Temple's bound for an excited level of He₂H₈¹¹⁺ as a bicapped square antiprism

Nuclei 1–4 (charge 1) are at height z = 0.75, 1.05 from the z axis, at azimuths 0°, 90°, 180° and 270°; nuclei 5–8 (charge 1) are at height z = −0.75, 1.05 from the z axis, at azimuths 45°, 135°, 225° and 315°; nucleus 9 (charge 2) is at (0,0,2.25); nucleus 10 (charge 2) is at (0,0,−2.25). They are held fixed. An electron in ℝ³, at distances r₁, …, r₁₀ from them, has H = −½Δ − 1/r₁ − … − 1/r₈ − 2/r₉ − 2/r₁₀ in atomic units. We enclose the lowest level E that transforms like z under D₄d, about the centroid, from a trial function's mean ⟨H⟩ and variance σ².

Bounds are rounded outwards (lower ones down, upper ones up), and gaps come from the printed numbers. Each basis's ⟨H⟩ and Eckart's numerator are rounded up, and ρ and Eckart's denominator down.

The point group D₄d makes the sites within {1–8} and {9,10} equivalent. The distances, which the sums use unrounded, are
site | to 1–8 | to 9,10 | others' charge/distance, summed
1 | 1.48 (×2), 1.70 (×2), 2.1, 2.45 (×2) | 1.83, 3.18 | 5.54
9 | 1.83 (×4), 3.18 (×4) | 4.5 | 3.89

All trial functions below have E's symmetry. If ρ is at most the next level of that symmetry, then ⟨(H−E)(H−ρ)⟩ ≥ 0, so E ≥ ⟨H⟩ − σ²/(ρ − ⟨H⟩) once ⟨H⟩ < ρ. Birman–Schwinger with N Sturmian shells on each of the 10 sites and a bounded tail certifies these floors under the first three such levels:
N | lowest | second | third | time
2 | −14.3 | −11.0 | −9.45 | 20 ms
4 | −8.15 | −6.43 | −4.91 | 20 ms
6 | −6.73 | −5.75 | −3.83 | 30 ms
8 | −6.45 | −5.48 | −3.71 | 70 ms
12 | −6.37 | −5.32 | −3.67 | 0.4 s
18 | −6.343 | −5.272 | −3.665 | 5.1 s
So take ρ = −5.28.

As a first trial function u, add up
e^(−0.3rᵢ²) + 3e^(−1.5rᵢ²) + e^(−10rᵢ²) for i = 1–4, and its negative for i = 5–8;
10e^(−1.5rᵢ²) + 7e^(−10rᵢ²) for i = 9, and its negative for i = 10.
With T = −½Δ and V = T − H, normalized u has ⟨T⟩ = 1.506, ⟨V⟩ = 7.615, ‖Tu‖² = 8.19, 2⟨Tu,Vu⟩ = 34.91 and ⟨V²⟩ = 67.00. So ⟨H⟩ is in [−6.109, −6.108] and σ² = ‖Hu‖² − ⟨H⟩² ≈ 8.19 − 34.91 + 67.00 − 37.32, from unrounded integrals, is at most 2.97, which gives E ≥ −6.109 − 2.97/0.828 ≥ −9.70.

Now give each site Gaussians with exponents 0.03×2.5ʲ, j = 0–32 for s, 0–16 for p, 0–7 for d and 2–5 for f, and keep their combinations of that symmetry; the interval integrals take 35 s. Temple uses the Ritz vector, and Lehmann's bound is Temple's maximized over the basis, which grows in j or in angular momentum, whichever gives the smaller σ². The split is the percentage of σ² within 0.06 of a site, from 0.06 to 0.6, and beyond 0.6 (uncertified).
basis | size | ⟨H⟩ | σ² ≤ | split | Temple | Lehmann | its gap/(−E)
s, j≤4 | 10 | −6.084 | 2.59 | 29/48/23 | −9.31 | −8.38 | 36%
sp, j≤4 | 25 | −6.237 | 1.90 | 36/53/11 | −8.23 | −7.37 | 18%
sp, j≤7 | 40 | −6.324 | 1.57 | 82/15/3 | −7.83 | −6.83 | 8.0%
sp, j≤11 | 60 | −6.328 | 0.367 | 84/4/12 | −6.68 | −6.49 | 2.6%
sp, j≤16 | 85 | −6.3281 | 0.0892 | 39/13/48 | −6.414 | −6.395 | 1.1%
spd, j≤16 | 117 | −6.3347 | 0.0341 | 95/1/4 | −6.368 | −6.353 | 0.29%
spd, j≤21 | 127 | −6.33478 | 0.00512 | 65/6/29 | −6.3397 | −6.3390 | 0.067%
spd, j≤26 | 137 | −6.33478 | 0.00220 | 18/14/68 | −6.3369 | −6.3365 | 0.027%
spdf, j≤26 | 157 | −6.334908 | 0.000395 | 85/3/12 | −6.33529 | −6.33527 | 0.0057%
spdf, j≤32 | 169 | −6.3349082 | 8.65×10⁻⁵ | 30/14/56 | −6.334991 | −6.334979 | 0.0011%
In the last row Temple's bound is 8.65×10⁻⁵/1.05 ≈ 8.2×10⁻⁵ under ⟨H⟩, and beats the Sturmian floor −6.343.

Raising the top exponent from 69849 to 6.8×10⁶ divides σ² by 6.7 and lifts Temple's bound by 0.028, while the unrounded ⟨H⟩ moves by 2×10⁻⁸. A missing cusp costs variance in proportion to (charge × ψ)² at the site. The best ψ has |ψ| = 0.21 at {1–8} and |ψ| = 0.74 at {9,10}, which, counting every site, predicts shares of 7% and 93%; within 0.06 of the sites, the row spd, j≤16 has 8% and 92%. In the row sp, j≤7, Lehmann's vector cuts Temple's error, measured from −6.3349082, 3.0-fold although only 77% of it is the wanted state; 23% is the last row's second Ritz state, at −5.25.

Leaving out some of the 169 functions moves the two unrounded bounds as follows:
left out | ⟨H⟩ rises by | Lehmann falls by
j>11 | 1.6×10⁻⁵ | 0.088
exponents up to 0.075 | 1.6×10⁻⁷ | 5.5×10⁻⁷
p | 0.0030 | 0.039
d | 0.00062 | 0.0062
f | 0.00012 | 0.0012
those on {1–8} | 0.031 | 0.034
those on {9,10} | 0.096 | 0.042

The second level's floor from N = 4, −6.43, is under E itself and can't serve as ρ. With ρ = −5.75 from N = 6, Temple's last gap would be 0.00015 in place of 8.2×10⁻⁵. Lehmann's method with two levels under ρ = −3.67 gives E ≥ −6.334936. Its floor for the second level of this symmetry, with the second Ritz value, puts that level in [−5.253783, −5.253722], which is [1.081125, 1.081214] above E. By Eckart's inequality, at most (⟨H⟩ − E)/(ρ − E) ≤ 2.8×10⁻⁵/1.05 ≤ 2.7×10⁻⁵ of the last Ritz vector's squared norm lies outside the true state. Altogether −6.334936 ≤ E ≤ −6.3349082.